A particle in a polyiamond of 29 triangles

·· ·· ·· ·· ▲A ·· ▲B ··
·· ▲C ·· ▲D ▼E ▲F ▼G ▲H
▲I ▼J ▲K ▼L ▲M ▼N ▲O ··
▼P ▲Q ▼R ▲S ▼T ▲U ▼V ▲W
·· ▼X ·· ▼Y ▲Z ▼a ▲b ▼c

These equilateral triangles of side 1 are joined along their common edges. Bound the lowest eigenvalue λ₁ of the continuum −∇² with hard walls. How much must be known about the higher levels?

Bounds are rounded outwards (lower ones down, upper ones up), and the tabulated levels μ are rounded down and Ritz values up. Gaps come from the printed bounds.

The area is 29√3/4, so Faber–Krahn gives λ₁ ≥ 1.446. Along the three lattice directions, chord lengths ℓ are at most (4, 4, 4) in K, L, M, N, R, S and T; (4, 4, 3) in D, E, F, O, U, V and Y; (4, 3, 3) in Z and a. Each chord costs at least π²/ℓ², |∇ψ|² is 2/3 of the three squared derivatives' sum, and no triangle, listed or not, has a smaller Σ1/ℓ² than the first, so λ₁ ≥ (2π²/3)(1/16 + 1/16 + 1/16) ≥ 1.233.

Crouzeix–Raviart functions are linear on each triangle and match only at edge midpoints. Their lowest level μ obeys μu = 16u − 4s, where s sums u over the other edges of an edge's two triangles. By Collatz–Wielandt, the largest s/u for any positive u on the 34 inner edges bounds μ from below:

edge | u | s | s/u ≤
AE | 21 | 33 + 42 = 75 | 3.572
BG | 14 | 36 + 14 = 50 | 3.572
CJ | 23 | 26 + 54 = 80 | 3.479
DE | 33 | 21 + 53 + 42 = 116 | 3.516
DL | 53 | 33 + 73 + 83 = 189 | 3.567
EF | 42 | 21 + 33 + 36 + 58 = 148 | 3.524
FG | 36 | 14 + 42 + 58 + 14 = 128 | 3.556
FN | 58 | 42 + 36 + 79 + 50 = 207 | 3.569
GH | 14 | 14 + 36 = 50 | 3.572
IJ | 26 | 23 + 15 + 54 = 92 | 3.539
IP | 15 | 26 + 26 = 52 | 3.467
JK | 54 | 23 + 26 + 73 + 71 = 193 | 3.575
KL | 73 | 53 + 54 + 71 + 83 = 261 | 3.576
KR | 71 | 54 + 73 + 54 + 72 = 253 | 3.564
LM | 83 | 53 + 73 + 79 + 91 = 296 | 3.567
MN | 79 | 58 + 83 + 91 + 50 = 282 | 3.570
MT | 91 | 83 + 79 + 82 + 80 = 324 | 3.561
NO | 50 | 58 + 79 + 39 = 176 | 3.520
OV | 39 | 50 + 58 + 31 = 139 | 3.565
PQ | 26 | 15 + 54 + 23 = 92 | 3.539
QR | 54 | 71 + 26 + 23 + 72 = 192 | 3.556
QX | 23 | 26 + 54 = 80 | 3.479
RS | 72 | 71 + 54 + 82 + 50 = 257 | 3.570
ST | 82 | 91 + 72 + 50 + 80 = 293 | 3.574
SY | 50 | 72 + 82 + 23 = 177 | 3.540
TU | 80 | 91 + 82 + 58 + 55 = 286 | 3.575
UV | 58 | 39 + 80 + 55 + 31 = 205 | 3.535
Ua | 55 | 80 + 58 + 30 + 27 = 195 | 3.546
VW | 31 | 39 + 58 + 12 = 109 | 3.517
Wc | 12 | 31 + 11 = 42 | 3.500
YZ | 23 | 50 + 30 = 80 | 3.479
Za | 30 | 55 + 23 + 27 = 105 | 3.500
ab | 27 | 55 + 30 + 11 = 96 | 3.556
bc | 11 | 12 + 27 = 39 | 3.546

So μ ≥ 16 − 4×261/73 = 124/73, from KL. Liu's bound 1/λ₁ ≤ 1/μ + (0.1893h)² allows for what such functions miss on triangles of side h. With h = 1 it gives λ₁ ≥ 1.601. From above, take a continuous piecewise linear ψ with these values on the lattice with h = 1/2, where dots lie on the wall:

                     ·       ·
                   ·   ·   ·   ·
         ·       ·   2   ·   1   ·
       ·   ·   ·   6   6   3   1   ·
     ·   2   ·   9  12   9   ·   ·   ·
   ·   4   7  12  17  16  10   ·
 ·   3   7  12  17  20  17   9   ·
   ·   4   7  12  18  19  15   7   ·
     ·   2   ·  10  14  14  10   4   ·
       ·   ·   ·   6   8   7   4   ·
         ·       ·   ·   ·   ·   ·

With Σψ² = 4457 and Σψψ′ = 11592 over neighbouring pairs, λ₁ ≤ 32(13371 − 11592)/(13371 + 11592) ≤ 2.281. On finer meshes, the same two methods give:

h | edges | μ | lower | upper | gap/upper | time
1/2 | 155 | 1.955 | 1.921 | 2.273 | 15% | 8 ms
1/4 | 658 | 2.0329 | 2.023 | 2.155 | 6.1% | 20 ms
1/8 | 2708 | 2.0648 | 2.062 | 2.115 | 2.5% | 40 ms
1/16 | 10984 | 2.078 | 2.077 | 2.099 | 1.0% | 0.4 s (also bounding λ₂ to λ₅)

The finest mesh also proves λ₂ ≥ ρ = 4.3. For a normalized trial state u of energy Λ < ρ and a field σ with div σ = −Λu, let η² = ∫|σ − ∇u|². Lehmann–Goerisch gives 1/λ₁ ≤ 1/Λ + ρη²/(Λ²(ρ − Λ)).

degree | triangles | η² | lower | upper Λ | gap/upper | time
2 | 116 | 0.039 | 2.041 | 2.116 | 3.5% | 20 ms
4 | 116 | 0.0103 | 2.074 | 2.0944 | 0.97% | 20 ms
2 | 212, graded | 0.0053 | 2.082 | 2.093 | 0.53% | 20 ms
4 | 308, graded | 4.812×10⁻⁵ | 2.087964 | 2.08805854 | 0.0045% | 30 ms

Keep degree 4 without grading, whose lowest Ritz values are 2.095, 4.334, 4.955 and 7.352. With n states, ρ must bound level n + 1 and exceed the n-th of these.

n | source of ρ | ρ | λ₁ ≥ | gap/2.095
1 | two equal discs (Krahn–Szegő) | 2.89 | 2.057 | 1.8%
1 | h = 1/2 | 3.94 | 2.072 | 1.1%
1 | h = 1/4 | 4.19 | 2.073 | 1.1%
1 | h = 1/16 | 4.30 | 2.074 | 1.0%
2 | h = 1/16 | 4.90 | 2.076 | 0.91%
4 | h = 1/16 | 8.51 | 2.080 | 0.72%